A one-dimensional mixture of three Bose gases and one Fermi gas with contact repulsion

Spinless particles fill an infinite line, with ħ = 1, total density 1 and pair potentials λc δ(x − x′). We bound the ground-state energy per particle, E, at λ = 0.05, 0.1, 0.5 and 10.

Species | Density | Mass | c with A | c with B | c with C | c with D
A (boson) | 0.1 | 1 | 4 | 4 | 2 | 1
B (boson) | 0.6 | 0.5 | 4 | 5 | 4 | 2
C (boson) | 0.2 | 5 | 2 | 4 | 5 | 2
D (fermion) | 0.1 | 1.25 | 1 | 2 | 2 | –

Bounds on E and e(γ) are rounded outwards (lower ones down, upper ones up). Gaps come from the printed numbers.

A Lieb–Liniger gas of density n, inverse mass μ and coupling g has the energy density μn³e(γ)/2, with γ = g/(μn). Here e rises from γ at weak coupling to π²/3, and is enclosed from its integral equation, at the unrounded γ. The lowest state of any symmetry is bosonic, so this is a lower bound for any set of species that share μ and g. Split H into such pieces, where the μ's of those that hold a species add to at most its 1/mass, and the g's of those that hold a pair to at most its λc. The pieces' energies add to a lower bound. Like fermions never meet, so their coupling counts as ∞.

λ | Piece | n | μ | g | γ | e(γ) ≥ | Energy
0.05 | ABCD | 1 | 0.071 | 0.05 | 0.704 | 0.4850 | 0.01722
0.05 | ABC | 0.9 | 0.062 | 0.05 | 0.896 | 0.5871 | 0.01327
0.05 | BCD | 0.9 | 0.0669 | 0.05 | 0.830 | 0.5532 | 0.01349
0.05 | AB | 0.7 | 0.867 | 0.1 | 0.165 | 0.1381 | 0.02053
0.05 | C | 0.2 | 0.0001 | 0.1 | 5000 | 3.287 | 1×10⁻⁶
0.05 | D | 0.1 | 0.6621 | ∞ | ∞ | 3.289 | 0.00109
So E ≥ 0.0656. Unused coupling: BC 0.05.
0.1 | ABCD | 1 | 0.098 | 0.1 | 1.02 | 0.64909 | 0.03181
0.1 | ABC | 0.9 | 0.089 | 0.1 | 1.25 | 0.75510 | 0.02450
0.1 | BCD | 0.9 | 0.013 | 0.014 | 1.20 | 0.73178 | 0.00347
0.1 | AB | 0.7 | 0.813 | 0.196 | 0.344 | 0.26625 | 0.03712
0.1 | BD | 0.7 | 0.689 | 0.0859 | 0.178 | 0.14825 | 0.01752
0.1 | B | 0.6 | 0.298 | 0.0041 | 0.0229 | 0.021491 | 0.00069
So E ≥ 0.1151. Unused coupling: AA 0.004, AB 0.004, BC 0.186, BD 0.0001, CC 0.286, CD 0.086.
0.5 | ABCD | 1 | 0.16 | 0.5 | 3.13 | 1.384 | 0.1107
0.5 | ABC | 0.9 | 0.0365 | 0.13 | 3.96 | 1.575 | 0.0210
0.5 | AB | 0.7 | 0.8 | 1.13 | 2.02 | 1.056 | 0.1449
0.5 | BD | 0.7 | 0.636 | 0.5 | 1.12 | 0.6979 | 0.0761
0.5 | A | 0.1 | 0.0035 | 0.24 | 686 | 3.270 | 6×10⁻⁶
0.5 | B | 0.6 | 0.3675 | 0.24 | 1.09 | 0.6816 | 0.0271
0.5 | C | 0.2 | 0.0035 | 1.87 | 2670 | 3.284 | 0.00005
0.5 | D | 0.1 | 0.004 | ∞ | ∞ | 3.289 | 7×10⁻⁶
So E ≥ 0.379. Unused coupling: AB 0.24, AC 0.37, BC 1.37, CD 0.5.
10 | ABCD | 1 | 0.2 | 6.7 | 33.5 | 2.930 | 0.293
10 | ABD | 0.8 | 0.16 | 3.26 | 25.5 | 2.831 | 0.116
10 | AB | 0.7 | 0.64 | 19 | 42.4 | 3.000 | 0.329
10 | BD | 0.7 | 0.44 | 10 | 32.5 | 2.920 | 0.220
10 | B | 0.6 | 0.56 | 11.04 | 32.9 | 2.924 | 0.177
So E ≥ 1.13. Unused coupling: AA 11.04, AB 11.04, AC 13.3, AD 0.04, BC 33.3, BD 0.04, CC 43.3, CD 13.3.

From above, a group of species shares one Lieb–Liniger wavefunction, with μ averaged over its particles and g over its pairs. Groups that overlap are independent, and add the mean field λc n n′ for each two of their species. Separate domains divide the line; n is then the density inside one, and its energy is weighted by its share.

λ | Group | Domain (share) | n | μ | g | γ | e(γ) ≤ | Energy
0.05 | A | 1 (0.26) | 5/13 | 1 | 0.2 | 0.520 | 0.37821 | 0.00280
0.05 | C | 1 (0.26) | 10/13 | 0.2 | 0.25 | 1.63 | 0.91222 | 0.01080
0.05 | B | 2 (0.74) | 30/37 | 2 | 0.25 | 0.154 | 0.13002 | 0.05129
0.05 | D | 2 (0.74) | 5/37 | 0.8 | ∞ | ∞ | 3.2899 | 0.00240
Mean field adds 0.01580, so E ≤ 0.0831.
0.1 | A | 1 (0.26) | 5/13 | 1 | 0.4 | 1.04 | 0.6587 | 0.00487
0.1 | C | 1 (0.26) | 10/13 | 0.2 | 0.5 | 3.25 | 1.416 | 0.01676
0.1 | B | 2 (0.74) | 30/37 | 2 | 0.5 | 0.308 | 0.2418 | 0.09538
0.1 | D | 2 (0.74) | 5/37 | 0.8 | ∞ | ∞ | 3.290 | 0.00240
Mean field adds 0.03160, so E ≤ 0.1511.
0.5 | AB | 1 (0.84) | 5/6 | 13/7 | 116/49 | 1.53 | 0.8744 | 0.3947
0.5 | D | 1 (0.84) | 5/42 | 0.8 | ∞ | ∞ | 3.290 | 0.0019
0.5 | C | 2 (0.16) | 1.25 | 0.2 | 2.5 | 10.0 | 2.311 | 0.0722
Mean field adds 0.0774, so E ≤ 0.547.
10 | A | 1 (0.09) | 10/9 | 1 | 40 | 36.0 | 2.954 | 0.182
10 | B | 2 (0.71) | 60/71 | 2 | 50 | 29.6 | 2.889 | 1.238
10 | C | 3 (0.11) | 20/11 | 0.2 | 50 | 138 | 3.197 | 0.211
10 | D | 4 (0.09) | 10/9 | 0.8 | ∞ | ∞ | 3.290 | 0.162
So E ≤ 1.80.

Method | λ = 0.05 | λ = 0.1 | λ = 0.5 | λ = 10
E ≥, pieces of one species (0.03 s per λ) | 0.0402 | 0.0718 | 0.238 | 0.65
E ≥, pieces of up to two species (0.1 s) | 0.0550 | 0.0995 | 0.348 | 1.06
E ≥, pieces of up to three species (0.2 s) | 0.0647 | 0.1137 | 0.375 | 1.11
E ≥, pieces of up to four species (0.2 s) | 0.0656 | 0.1151 | 0.379 | 1.13
E ≤, all independent | 0.0868 | 0.1649 | 0.704 | 9.96
E ≤, one group | 2.3359 | 2.3359 | 2.336 | 2.34
E ≤, all apart | 0.1282 | 0.2150 | 0.644 | 1.80
E ≤, best grouping | 0.0831 | 0.1511 | 0.547 | 1.80
best gap/upper bound | 21% | 24% | 31% | 37%